How much frustration a ferromagnet on a bond-depleted square lattice survives, J = (J₁, −1, −1, −0.25)

Spins 1/2 sit on an infinite square lattice with 1/5 of its bonds removed. Its 2D cell has five sites (A, B1, B2, C1, C2), and B1(−1,0) is B1 shifted by (−1,0) cells. Each cell's eight bonds form four symmetry classes:
class 1, J₁ > 0: A–B1, A–B2 (making three-site paths)
class 2, J₂ = −1: A–B1(−1,0), A–B2(−1,0) (making three-site paths)
class 3, J₃ = −1: B1–C1, B2–C2(0,−1) (making dimers)
class 4, J₄ = −0.25: C1–C2, C1–C2(−1,0) (making chains)
H = Σ J Sᵢ·Sⱼ counts each bond once, with ħ = 1. Bound J₁*, the largest J₁ at which the fully polarized state is a ground state.

Bounds are rounded outwards (lower ones down, upper ones up). Gaps come from the printed bounds.

Let p₁, p₂, p₃, p₄ average the singlet projector Π = 1/4 − S·S by class. A cell's energy exceeds the polarized state's by −2J₁p₁ + 2p₂ + 2p₃ + 0.5 p₄. Three spins obey aΠ₁₂ + bΠ₂₃ ≥ Π₁₃/(1/a + 1/b) for a, b > 0, like conductances in series. The path A–B1(−1,0)–C1(−1,0)–C2(−1,0)–C1–B1 spans a class-1 bond. Sharing each ferromagnetic coupling among that path's symmetry copies gives 1 to its one class-2 bond, 1/2 to each of its two class-3 bonds and 1/8 to each of its two class-4 bonds. So J₁* ≥ 1/(1 + 2 × 2 + 2 × 8) = 1/21.

To test magnons of long wavelength, tilt the spins by small angles proportional to u = 0, 2, 2, 2, 3 on A, B1, B2, C1, C2, growing by 2 and 1 per cell along the axes. A bond's Π is then proportional to (Δu)², and by class Σ(Δu)² is 2 × 2² = 8, 0, 0 and 2 × 1² = 2. So J₁* ≤ (0.25 × 2)/8 = 1/16 = 0.0625.

This optimized state lies below the polarized one for J₁ over its entry, by interval arithmetic.
state | J₁* ≤
one magnon, with Bloch phases (10°, 5°) per cell | 0.059
A search for compact bound states of two, three or four magnons found none that beats one magnon.

Spread the coefficients of −2J₁p₁ + 2p₂ + 2p₃ + 0.5 p₄ over a cluster to make an operator W, perhaps with added terms whose weights cancel over equivalent places. If W ≥ 0, then summing its symmetry copies shows that no state lies below the polarized one, so J₁* ≥ J₁. Here are three of 37 clusters tried with tuned weights, each the best trade-off of bound and simplicity in its size range:
I, a hexagon: A, B1, C1, C2(−1,0), C1(−1,0), B1(−1,0)
II, a hexagon with three of its seven neighbours: A, B1, C1, C2(−1,0), C1(−1,0), B1(−1,0), A(1,0), B2, B2(−1,0)
III, C1 with its three neighbours and nine further sites: C1, B1, C2(−1,0), C2, A, B2(−1,1), C1(−1,0), C1(1,0), A(1,0), B2(0,1), B1(−1,0), A(0,1), B1(1,0)
The table has the best J₁ at which a search by Newton's method certified each, to 0.001, with the number of free weights in brackets.
cluster | sites | equal weights | tuned weights | added pair terms | added four-site terms | gap relative to 0.059 | seconds
I | 6 | 0.047 | 0.047 (2) | none free | none free | 20% | 0.2
II | 9 | 0.038 | 0.047 (6) | 0.047 (12) | 0.047 (35) | 20% | 0.8
III | 13 | 0.045 | 0.052 (11) | 0.058 (45) | not run | 1.7% | 17

At J₁ = 0.052, number the sites of III from 1 to 13 and share out these weights evenly:
Π, class 1, total −0.104: −0.0417 over 2–5; −0.0417 over 9–13; −0.0206 over 10–12
Π, class 2, total 2: 0.8002 over 2–9; 0.8029 over 5–11; 0.3969 over 6–12
Π, class 3, total 2: 0.4942 over 1–2; 0.2493 over 3–6; 0.2486 over 4–10; 0.5046 over 7–11; 0.5033 over 8–13
Π, class 4, total 0.5: 0.1481 over 1–3; 0.148 over 1–4; 0.102 over 3–7; 0.1019 over 4–8
Interval Cholesky factorization proves W ≥ 0.00014 outside the polarized multiplet, where it vanishes, so J₁* ≥ 0.052.

The best lower bound is the table's entry for III with added pair terms, whose certificate isn't printed. So 0.058 ≤ J₁* ≤ 0.059. The two sides are only 0.001 apart.